Free energy of the lattice gas with at most three particles to a bond on the king's-move lattice

The infinite king's-move lattice has a site at each integer (x,y). Bonds join sites that differ by (1,0), (0,1), (1,−1) or (1,1). Each site holds n = 0 to 3 particles, and cᵢⱼ is 1 if nᵢ + nⱼ > 3 and otherwise 0. The Boltzmann weight has a factor (1 − cᵢⱼ) for each bond and 6^nᵢ for each site. Bound κ = lim Z^(1/N), where Z sums these weights on a rectangle of N sites with free boundaries. The free energy per site is −kT ln κ.

Bounds are rounded outwards (lower ones down, upper ones up), and the gaps between them come from the printed numbers.

Let λₙ and μₙ be the growth factors of Z per row on an open strip and on a cylinder, with rows of n sites. Building Z column by column instead uses a matrix S that is symmetric, because the weights are mirror symmetric. Rayleigh's principle for S, with half of a strip as trial vector, gives κ^(n−m) ≥ λₙ/λₘ for odd m < n, and tr Sⁿ gives κⁿ ≤ μₙ for even n (Calkin–Wilf).

Each growth factor is the top eigenvalue of a transfer matrix T. Rows equivalent under spatial symmetry form one class, as do those joined by a slash, which continue alike. Entry (i, j) sums the weights of all rows of class j that can follow one of class i. Rows that are forbidden, or that nothing can follow, are left out.

Strip of 1, on 0, 1, 2, 3: T = [1 6 36 216; 1 6 36 0; 1 6 0 0; 1 0 0 0] maps (149, 78, 29, 7) to (3173, 1661, 617, 149), so 617/29 ≤ λ₁ ≤ 3173/149. Numerically, λ₁ ≈ 21.288.
Strip of 2, on 00, 01/11, 02/12, 03: T = [1 48 504 432; 1 48 504 0; 1 48 0 0; 1 0 0 0] maps (182, 180, 48, 1) to (33446, 33014, 8822, 182), so 182 ≤ λ₂ ≤ 8822/48. Numerically, λ₂ ≈ 183.58. Closing it changes nothing, so μ₂ = λ₂.
Cylinder of 3, on 000, 001/011/111, 002/012/112, 003: T = [1 342 5292 648; 1 342 5292 0; 1 342 0 0; 1 0 0 0], so μ₃ ≈ 1529.6.

Each eigenvalue lies between a Rayleigh quotient and the largest ratio (Tv)ᵢ/vᵢ of a positive vector (Collatz–Wielandt), and what follows uses those enclosures unrounded, or the exact values. The table takes the best m, and gives the least gap so far in ln κ over the estimated entropy, Δ ≈ 0.59 per site. The time at n = 5 includes finding μ₅.
n | m | κ ≥ | κ ≤ | gap/Δ | time
2 | 1 | 8.6233 | 13.5491 | 77% | <0.01 s
3 | 1 | 11.5006 | – | 28% | <0.01 s
4 | 1 | 11.1666 | 12.5169 | 14% | <0.01 s
5 | 3 | 12.0461 | – | 6.5% | 0.01 s
6 | 3 | 11.7713 | 12.3155 | 3.7% | 0.05 s
7 | 5 | 12.1156 | – | 2.8% | 0.06 s
8 | 3 | 11.9945 | 12.2578 | 2.0% | 1 s
9 | 7 | 12.1591 | – | 1.4% | 1 s

Parity matters here: λ₃/λ₂ = 15.338 exceeds κ and μ₃^(1/3) = 11.522 is below κ. The trial vector may also weight the states 0, 1, 2, 3 along each side of the strip: (3, 3, 1, 0) lifts √(λ₃/λ₁) from 11.5006 to 12.1715, and (3, 4, 1, 0) lifts √(λ₅/λ₃) from 12.0461 to 12.2223.

Altogether 12.2223 ≤ κ ≤ 12.2578, so 2.5032 ≤ ln κ ≤ 2.5062.